Free energy of the Blume–Emery–Griffiths model on the honeycomb lattice

The infinite honeycomb lattice has sites A and B in each cell (x,y). The bonds are A–B, A–B(−1,0), A–B(0,−1) and their translates, where a bare letter means cell 0. Each site has a spin σ = +1, 0 or −1. The Boltzmann weight has a factor (3/4)^(σᵢσⱼ) · (1/3)^(σᵢ²σⱼ²) for each bond. Z sums these weights on a box of N sites with free boundaries. Bound p = lim (ln Z)/N, which is −βf per site.

Bounds are rounded outwards (lower ones down, upper ones up). Gaps and percentages come from the printed numbers, unless stated otherwise.

Give the states +, 0, − independent probabilities (2/11, 7/11, 2/11) on every site. By Gibbs–Bogoliubov, p is at least any state's entropy plus its mean log weight, here 0.90754 + (24/121) ln(1/3), so p ≥ 0.6896.

Order the sites by y, then x, then letter, and write the weight as a product of one factor W per site, which depends on that site and on a few earlier ones, its shield. Summing over the last site turns its W into a number R(shield), and so on backwards, so each site multiplies Z by between min R and max R. Moving a positive factor from some sites in one W to their translates in another leaves p unchanged, and can make R more even. Each site is numbered 0, and its shield 1, 2, … is the first k of its list, but always includes those before the semicolon, with which it interacts.
A: B(−1,0), B(0,−1); B(1,−1), B(2,−1), B(3,−1), B(−2,0), B(4,−1)
B: A; B(1,−1), B(−1,0), B(2,−1), B(3,−1), B(−2,0), B(4,−1)
Shield states are listed up to reversing all spins.

With nothing moved, only the sites that interact with site 0 matter.
A: W = (3/4)^(σ₀σ₁ + σ₀σ₂) · (1/3)^(σ₀²σ₁² + σ₀²σ₂²), so R(++) = 0.0625 + 1 + 0.1975 = 1.260, R(+0) = R(0+) = 0.250 + 1 + 0.444 = 1.694, R(+−) = 2×0.111 + 1 = 1.222, R(00) = 3 = 3.000.
B: W = (3/4)^(σ₀σ₁) · (1/3)^(σ₀²σ₁²), so R(+) = 1/4 + 1 + 4/9 = 61/36, R(0) = 3.
Hence, rounding outwards, 1.222 × 61/36 ≤ e^(2p) ≤ 3.000 × 3, and 0.363 ≤ p ≤ 1.099.

At k = 1, move factors from 1 of A to 0 of B; 2 of A to 0 of B and 1 of B to 0 of A.
A: W = (3/4)^(σ₀σ₁ + σ₀σ₂) · (1/3)^(σ₀²σ₁² + σ₀²σ₂²) · (17/12)^(σ₁² + σ₂²) · (21/31)^(σ₀²), so R(++) = 0.08497 + 2.00694 + 0.26855 ≈ 2.360, R(+0) = R(0+) = 0.2399 + 1.4167 + 0.4265 ≈ 2.083, R(+−) = 2×0.151 + 2.007 = 2.309, R(00) = 2×0.6774 + 1 ≈ 2.355.
B: W = (3/4)^(σ₀σ₁) · (1/3)^(σ₀²σ₁²) · (12/17)^(2σ₀²) · (31/21)^(σ₁²), so R(+) = 0.184 + 1.476 + 0.327 = 1.987, R(0) = 2×0.4983 + 1 ≈ 1.997.
Hence, rounding outwards, 2.083 × 1.986 ≤ e^(2p) ≤ 2.361 × 1.997, and 0.709 ≤ p ≤ 0.776.

At k = 2, move factors from 1 of A to 0 of B; 2 of A to 0 of B; 1 of B to 0 of A; 2 of B to 0 of B and 1,2 of A to 0,2 of B.
A: W = (3/4)^(σ₀σ₁ + σ₀σ₂) · (1/3)^(σ₀²σ₁² + σ₀²σ₂²) · (61/38)^(σ₁² + σ₂²) · (17/25)^(σ₀²) · (88/89)^(σ₁σ₂) · (15/19)^(σ₁²σ₂²), so R(++) = 0.085 + 2.012 + 0.270 = 2.367, R(+0) = R(0+) = 0.273 + 1.605 + 0.485 = 2.363, R(+−) = 2×0.15545 + 2.05749 ≈ 2.368, R(00) = 2×0.680 + 1 = 2.360.
B: W = (3/4)^(σ₀σ₁) · (1/3)^(σ₀²σ₁²) · (38/61)^(2σ₀²) · (25/17)^(σ₁²) · (12/11)^(σ₀² − σ₂²) · (89/88)^(σ₀σ₂) · (19/15)^(σ₀²σ₂²), so R(++) = 0.18277 + 1.34804 + 0.31767 ≈ 1.848, R(+0) = 0.1556 + 1.4706 + 0.2767 ≈ 1.903, R(+−) = 0.179 + 1.348 + 0.325 = 1.852, R(0+) = 0.497 + 0.917 + 0.486 = 1.900, R(00) = 2×0.4233 + 1 ≈ 1.847.
Hence, rounding outwards, 2.360 × 1.846 ≤ e^(2p) ≤ 2.369 × 1.903, and 0.735 ≤ p ≤ 0.753.

Next, arbitrary moved factors are optimized for each side separately, the lower one by a local search. The upper bound is then the Markov entropy decomposition, which replaces the entropy per site by that of a site given its shield. Gaps are relative to Δ = p − 0.3662, the gain over uniformly random states, which is 0.378 at the midpoint of the best bounds.
k | shield states | p ≥ | p ≤ | gap/Δ | time
1 | 7 | 0.727 | 0.774 | 12% | 0.2 s
2 | 10 | 0.737 | 0.749 | 3.2% | 0.1 s
3 | 28 | 0.7428 | 0.7455 | 0.71% | 0.1 s
4 | 82 | 0.74371 | 0.74394 | 0.061% | 0.2 s
5 | 244 | 0.74377 | 0.74393 | 0.042% | 0.3 s
6 | 730 | 0.743827 | 0.743842 | 0.0040% | 1 s
7 | 2,188 | 0.7438311 | 0.7438402 | 0.0024% | 13 s

Adding B(2,−1) for A and B(2,−1) for B at k = 4 divides the gap by 12, while adding B(3,−1) for A and B(3,−1) for B at k = 5 removes 30% of it. The Bethe approximation, 0.743743, lies 0.023% of Δ below the best lower bound. At k = 5, the upper bound is 1.099 with nothing moved, 0.7735 with one-site factors, 0.74411 with pairs and 0.74393 with triples, as with all factors. Leaving one site that doesn't interact with site 0 out of a k = 5 shield raises the unrounded upper bound by these shares of Δ: for A, B(1,−1) 1.1%, B(2,−1) 0.041%, B(3,−1) under 0.001%; for B, B(1,−1) 7.5%, B(−1,0) 0.40%, B(2,−1) 0.40%, B(3,−1) 0.0013%.

The local distribution that attains the k = 7 upper bound has, uncertified, ⟨σᵢσⱼ⟩ = −0.027, ⟨σᵢ²σⱼ²⟩ = 0.096 and ⟨σᵢ²⟩ = 0.391, against 0, 0.132 and 0.364 in the product state. With an added weight w^(σᵢ²) for each site, w = 100/101 gives p ≤ 0.7399589 and w = 101/100 gives p ≤ 0.7477337. As p is convex in ln w, with slope ⟨σᵢ²⟩, chords to p ≥ 0.7438311 prove 0.3891 ≤ ⟨σᵢ²⟩ ≤ 0.3923, averaged over sites.